Lower bounds from spin-reflection positivity for a C₁₂H₁₀ non-Kekulé diradical with two squares in the Hubbard model

The molecule is C₁₂H₁₀, with the SMILES [CH2]C=CC=C1C2=CC([CH2])=C2C1=C. Its 12 carbons, numbered in that order, have one π orbital each, and the 13 bonds are 1–2–…–9, 10–11–12, 5–11, 6–10 and 8–10. The Hamiltonian is H = −t Σ hᵢⱼ + U Σ nᵢ↑nᵢ↓, where hᵢⱼ = Σσ (c†ᵢσ cⱼσ + h.c.) hops along a bond. Here t = 1 and U = 4, so energies are in units of t.

E(M) is the lowest energy of this finite lattice model with 12 π electrons and Sᶻ = M, that is, with total spin at least M. We certify these energies and the spin gap.

Bounds are rounded outwards (lower ones down, upper ones up), unless marked ≈. Differences and percentages come from the printed numbers, and errors marked < are rounded up.

Atoms 1, 3, 5, 7, 9, 10 and 12 form one sublattice, against five in the other, and we start from half the difference, M = 1. Exchange particles and holes for the down spins, with a sign on one sublattice. A state becomes a 792×792 matrix W, indexed by the occupations a of seven up electrons and b of seven down holes. H acts as L(W) = TW + WT + D∘W, where T is the spinless hopping, ∘ multiplies entries, and D(a, b) = 28 − 4a·b. The cross term is minus a Gram matrix.

Replacing a Hermitian W by |W| can't raise that term and changes no other, so some lowest state has W₀ ⪰ 0 (Lieb). If W ≻ 0 and L(W) ⪰ eW, then E(1) tr(W₀W) = tr(W₀L(W)) ≥ e tr(W₀W). This matrix form of Barta's bound needs only 792×792 factorizations for 627,264 amplitudes. The Hückel levels are ±2.587, ±1.746, ±1.414, ±0.926, ±0.633 and 0 (twice). W = 1 has L(W) = 2T, so the lowest seven give e ≈ 2×(−7.306) = −14.612. The best determinant found gives −5.79395 and a converged Lanczos vector −6.85484. Errors below are measured from the latter, as shares of the correlation energy between the two, 1.06089.

The matrix exp(−βT) is a projected spin-density-wave state, and multiplying its entries by exp(−gD), a Gutzwiller factor, keeps it positive. With tr W² = 1 and δ = 10⁻⁷ added to the diagonal, the largest e and the Rayleigh quotient bracket E(1) (a dash is below −100):

β | g = 0 | g = 0.05 | g = 0.1 | g = 0.2 | g = 0.3
0.3 | [−8.9, −5.2] | [−9.6, −4.7] | [−10.2, −4.2] | [−11.4, −3.1] | [−12.3, −2.2]
0.5 | [−23, −5.92] | [−8.4, −5.89] | [−8.6, −5.5] | [−10.0, −4.5] | [−11.2, −3.3]
0.7 | [−71, −5.7] | [−18, −6.17] | [−7.80, −6.19] | [−9.0, −5.4] | [−10.4, −4.1]
1.5 | [–, −4.3] | [−53, −5.5] | [−20, −6.26] | [−9.4, −6.47] | [−9.5, −5.5]
3 | [–, −3.4] | [−71, −4.8] | [−32, −5.8] | [−16.5, −6.45] | [−13.5, −5.8]
10 | [–, −3.2] | [–, −4.6] | [−89, −5.5] | [−81, −6.30] | [−83, −5.7]

The best lower bound here, at β = 0.7 and g = 0.1, errs by 89%, and the best upper bound, at β = 1.5 and g = 0.2, by 36%. Lanczos vectors grown from W = 1 needn't be positive, so δ is tuned for their lower bounds.

steps | least eigenvalue of W | δ | E(1) ≥ | error | E(1) ≤ | error
4 | −0.02 | 0.1 | −10.18 | 313% | −5.738 | 105%
8 | −0.009 | 0.03 | −8.96 | 198% | −6.565 | 27%
12 | −0.01 | 0.1 | −11.13 | 403% | −6.784 | 6.7%
16 | −0.008 | 0.1 | −11.78 | 464% | −6.844 | 1.0%
24 | −2×10⁻⁴ | 0.001 | −9.10 | 212% | −6.85472 | 0.011%
32 | −2×10⁻⁵ | 3×10⁻⁴ | −8.36 | 142% | −6.85484 | <0.0010%

After 112 Lanczos steps, W's eigenvalues begin 0.727, 0.281, 0.241, 0.219 and 0.197. With δ = 10⁻⁹ it proves −6.85487 ≤ E(1) ≤ −6.85484, in 9.9 s. Other sectors go the same way.

M | size of W | free electrons | E(M) ≥ | E(M) ≤ | E(M) − E(M − 1)
0 | 924 | −14.612 | −6.8549 | −6.8548 | –
1 | 792 | −14.612 | −6.8549 | −6.8548 | [−0.0001, 0.0001]
2 | 495 | −13.346 | −6.2160 | −6.2159 | [0.6388, 0.6390]
3 | 220 | −11.494 | −5.3707 | −5.3706 | [0.8452, 0.8454]
4 | 66 | −8.666 | −4.0241 | −4.0240 | [1.3465, 1.3467]
5 | 12 | −5.174 | −2.4749 | −2.4748 | [1.5491, 1.5493]
6 | 1 | 0.000 | 0.0000 | 0.0000 | [2.4748, 2.4749]

So E(1) belongs to a triplet, no state lies more than 0.0001 below it, and the lowest state of higher spin is 0.6388 to 0.6390 above it, against 1.266 for free electrons.